Quantum Max Cut on a polyhedron of 10 triangles and 3 quadrilaterals, with weights

On 10 qubits, hᵢⱼ = (1 − SWAPᵢⱼ)/2 projects on a singlet. Bound the top eigenvalue λ of Σ w hᵢⱼ over the 21 edges:
w = 3 on 4–7, 4–8, 7–8
w = 2 on 1–2, 1–5, 1–10, 2–3, 2–4, 5–6, 5–7, 8–10, 9–10
w = 1 on 2–8, 2–9, 3–4, 3–5, 4–5, 6–7, 6–10, 7–10, 8–9

Bounds are rounded outwards (lower ones down, upper ones up). Percentages come from the printed bounds, and the share of λ that the matching achieves is rounded down.

Any state's score bounds λ from below. A maximum cut, {1,3,6,7,8,9} | {2,4,5,10}, misses 2–4, 4–5, 6–7, 7–8, 8–9, and scores 28/2 as a product state. Singlets on the matching 1–2, 3–4, 5–6, 7–8, 9–10 leave 1/4 on the other edges, and score 10 + 26/4 = 16.5.

From above, a star of d edges has Σh ≤ (d+1)/2, so the positive parts of 2⟨h⟩ − 1 form a fractional matching. Its dual, yᵢ + yⱼ ≥ w with y = 2 on {2,5,10} and 3/2 on {4,7,8} (0 elsewhere), gives λ ≤ (36 + 10.5)/2 = 23.25.

Squares of Hermitian operators are nonnegative, and expand by h² = h and {hᵢⱼ, hᵢₖ} = (hᵢⱼ + hᵢₖ − hⱼₖ)/2. Images are under the 3 symmetries generated by (2 5 10)(3 6 9)(4 7 8).
  (2 − (h₁,₂ + h₁,₅ + h₁,₁₀))² = 4 − 2(h₁,₂ + h₁,₅ + h₁,₁₀) − 0.5(h₂,₅ + h₂,₁₀ + h₅,₁₀), weight 132
  (4 − (h₁,₂ + h₂,₈ + h₂,₉) − 2(h₂,₃ + h₂,₄))² = 16 − 4(h₁,₂ + h₂,₈ + h₂,₉) − 7(h₂,₃ + h₂,₄) − (h₁,₃ + h₁,₄ + h₃,₈ + h₃,₉ + h₄,₈ + h₄,₉) − 0.5(h₁,₈ + h₁,₉ + h₈,₉) − 2h₃,₄, weight 24, 3 images
  (7 − 2(h₁,₂ + h₂,₈ + h₂,₉) − 3(h₂,₃ + h₂,₄))² = 49 − 14(h₁,₂ + h₂,₈ + h₂,₉) − 19.5(h₂,₃ + h₂,₄) − 3(h₁,₃ + h₁,₄ + h₃,₈ + h₃,₉ + h₄,₈ + h₄,₉) − 2(h₁,₈ + h₁,₉ + h₈,₉) − 4.5h₃,₄, weight 12, 3 images
  (3 − 2(h₂,₃ + h₂,₄ + h₃,₄))² = 9 − 6(h₂,₃ + h₂,₄ + h₃,₄), weight 21, 3 images
  (3 − 2(h₄,₇ + h₄,₈ + h₇,₈))² = 9 − 6(h₄,₇ + h₄,₈ + h₇,₈), weight 122
The weighted sum is ≥ 0, with constant 132×4 + 3×24×16 + 3×12×49 + 3×21×9 + 122×9 = 5109. Dropping non-edges, each coefficient of −h should reach 264w:
  1–2, 1–5, 1–10: 132×2 + 24×4 + 12×14 = 528
  2–3, 5–6, 9–10: 24×7 + 12×19.5 + 21×6 = 528
  2–4, 5–7, 8–10: 24×7 + 12×19.5 + 21×6 = 528
  2–8, 4–5, 7–10: 24×4 + 12×14 = 264
  2–9, 3–5, 6–10: 24×4 + 12×14 = 264
  3–4, 6–7, 8–9: 24×2 + 24×0.5 + 12×4.5 + 12×2 + 21×6 = 264
  4–7, 4–8, 7–8: 24×1 + 12×3 + 122×6 = 792
So λ ≤ 5109/264 < 19.3523.

Diagonalization certifies 18.1034 ≤ λ ≤ 18.1035. Measured from the lower end, the stars are 28% off and these squares 6.9%. At level k of a hierarchy, a semidefinite program finds the best sum of squares of degree-k polynomials in Paulis or swaps:
  Pauli level 1 (15 moments): λ ≤ 24.7989, 37% off
  swap level 1 (225 moments): λ ≤ 18.5040, 2.2% off
  Pauli level 2 (225 moments, 0.1 s): λ ≤ 18.3247, 1.2% off
  swap level 1 plus products of two edges (1210 moments, 6 s): λ ≤ 18.1046, 0.0066% off

Uncertified ⟨h⟩ at swap level 1 (in brackets, one of several top eigenstates, symmetrized), for one edge of each symmetry class: 0.62 (0.61) on 1–2, 0.65 (0.71) on 2–3, 0.52 (0.43) on 2–4, 0.33 (0.35) on 2–8, 0.49 (0.52) on 2–9, 0.28 (0.18) on 3–4, 0.50 (0.50) on 4–7.

Total spin 5 scores 0. For each lower total spin S, the top eigenvalue, and its bound from swap level 1 with ⟨hS²⟩ = S(S+1)⟨h⟩ imposed:
  S = 4, irrep [9,1], dimension 10 − 1 = 9: x/2 ≈ 6.781, where x³ − 25x² + 181x − 351 = 0; bound 6.937
  S = 3, irrep [8,2], dimension 45 − 10 = 35: 12.045; bound 12.357
  S = 2, irrep [7,3], dimension 120 − 45 = 75: 15.671; bound 16.292
  S = 1, irrep [6,4], dimension 210 − 120 = 90: 18.103; bound 18.494
  S = 0, irrep [5,5], dimension 252 − 210 = 42: 17.536; bound 17.950
Only S = 1 has a bound reaching λ.

By the printed squares alone, the matching achieves 16.5/19.3523 ≥ 85.2% of λ.